Bounds on ground-state correlations in the spinless t–V model on the square tube at n = 1/2

Spinless fermions move on an infinite one-dimensional lattice with sites A, B, C and D in each cell. Each cell's bonds, with the far end's cell offset in brackets, are of two types:
  α (legs): A–A(1), B–B(1), C–C(1), D–D(1), with t = 1, V = 1.5
  β (rungs): A–B, A–D, B–C, C–D, with t = 0.5, V = 0.75
Each site has four bonds.

  H = Σ_bonds [−t T_ij + V q_i q_j],

with T_ij = c†_i c_j + h.c. and q_i = n_i − ½. There are n = 1/2 fermions per site, or 2 per cell, and e is the ground-state energy per site. What can be proved about ⟨q(A0) q(B0)⟩ and ⟨T(A0,B0)⟩ and about other local means, in any ground state averaged over the translations and point symmetries of H? Sites are named by position, so B1 is site B of cell 1.

Bounds and proved ranges are rounded outwards (lower ends down, upper ends up), and a tiny safety margin can shift even round values. Percentages and ratios come from the printed numbers.

Averaging also over the particle–hole symmetry changes none of the means bounded here. The state's expectation values (moments) have the given density, and obey four more kinds of constraint. Minimizing and maximizing a mean over all symmetric moments that do so is a semidefinite program, whose dual certifies the range.

Positivity: ⟨O†O⟩ ≥ 0 for every O on one bond, and for all linear combinations of the following. Operators are taken from windows: those of radius 0 to 4, counted in bonds, around the sites A0 B0 A1 B1 A2 hold 5, 14, 22, 30 and 38 sites. The largest supplies c_i. That of radius 3 supplies n_i; c†_i c_j; c_i c_j; q_i c_j. Here a pair i, j is a bond. Adjoints are included. Positivity is also imposed for all O on the sites A0 B0 A1 B1 A2 B2. These involve 385 moments and give e ≥ −0.9272.

Energy: a ground state lies below every trial state. Uncorrelated sites, filled at random, have energy 0. A Hartree–Fock state in a doubled cell (densities that differ by up to 0.67 on equivalent sites) gives e ≤ −0.8846. Matrix-product states of bond dimension 16, 40 and 100 give e ≤ −0.8817, −0.8882 and −0.8901. So the moments' energy is held below −0.8901.

Stationarity: ⟨[H, O]⟩ = 0 for every number-conserving O. A search among O of low degree gave one independent equation with no new moments.

Stability: the state is a ground state of H − μN for some chemical potential μ, so ⟨O†[H − μN, O]⟩ ≥ 0. This is imposed for linear combinations of one-site operators from the window of radius 3. Particle–hole symmetry allows μ = 0, so they may add or remove particles. For Hermitian O it is the sum rule ⟨[O, [H, O]]⟩ ≥ 0:
  O = q(A0) gives ⟨T(A0,B0)⟩ + 2⟨T(A0,A1)⟩ ≥ 0.

The table has the proved ranges as constraints are added, and then as some are weakened again.
constraints | ⟨q(A0) q(B0)⟩ | ⟨T(A0,B0)⟩ | seconds
single bonds and energy | −0.250 to 0.250 | −1.000 to 1.000 | <0.1
positivity and energy | −0.184 to −0.020 | 0.003 to 0.308 | 6
+ stationarity | −0.177 to −0.020 | 0.003 to 0.308 | 6
+ stability | −0.177 to −0.020 | 0.003 to 0.308 | 5
all four, with the mean-field ceiling −0.8846 | −0.181 to −0.013 | −0.008 to 0.320 | 6
no energy ceiling | −0.249 to 0.092 | −0.041 to 0.484 | 6
no energy ceiling and no stability | −0.250 to 0.250 | −0.501 to 0.501 | 3
For ⟨q(A0) q(B0)⟩, stationarity narrows the range by 4.3%. With no ceiling it is 2.2 times as wide, and there stability cuts 32% of the range. For ⟨T(A0,B0)⟩, stationarity leaves the range as it is. With no ceiling it is 1.7 times as wide, and there stability cuts 48% of the range.

With all constraints, the proved ranges are these, beside uncertified values.
mean | bonds apart | proved range | best trial state | mean field
⟨T(A0,B0)⟩ | 1 | 0.003 to 0.308 | 0.137 | 0.139
⟨T(A0,A1)⟩ | 1 | 0.363 to 0.617 | 0.485 | 0.472
⟨q(A0) q(B0)⟩ | 1 | −0.177 to −0.020 | −0.114 | −0.118
⟨q(A0) q(A1)⟩ | 1 | −0.197 to −0.120 | −0.168 | −0.169
⟨q(A0) q(A2)⟩ | 2 | 0.002 to 0.155 | 0.107 | 0.111
⟨q(A0) q(C0)⟩ | 2 | −0.074 to 0.174 | 0.103 | 0.114
⟨q(A0) q(B1)⟩ | 2 | 0.003 to 0.164 | 0.106 | 0.113

The ranges prove, for instance, ⟨T(A0,A1)⟩ > ⟨T(A0,B0)⟩. They exclude none of the mean-field values. The energy itself is known to 4.2% of the 0.8901 gained over the uncorrelated sites: −0.9272 ≤ e ≤ −0.8901.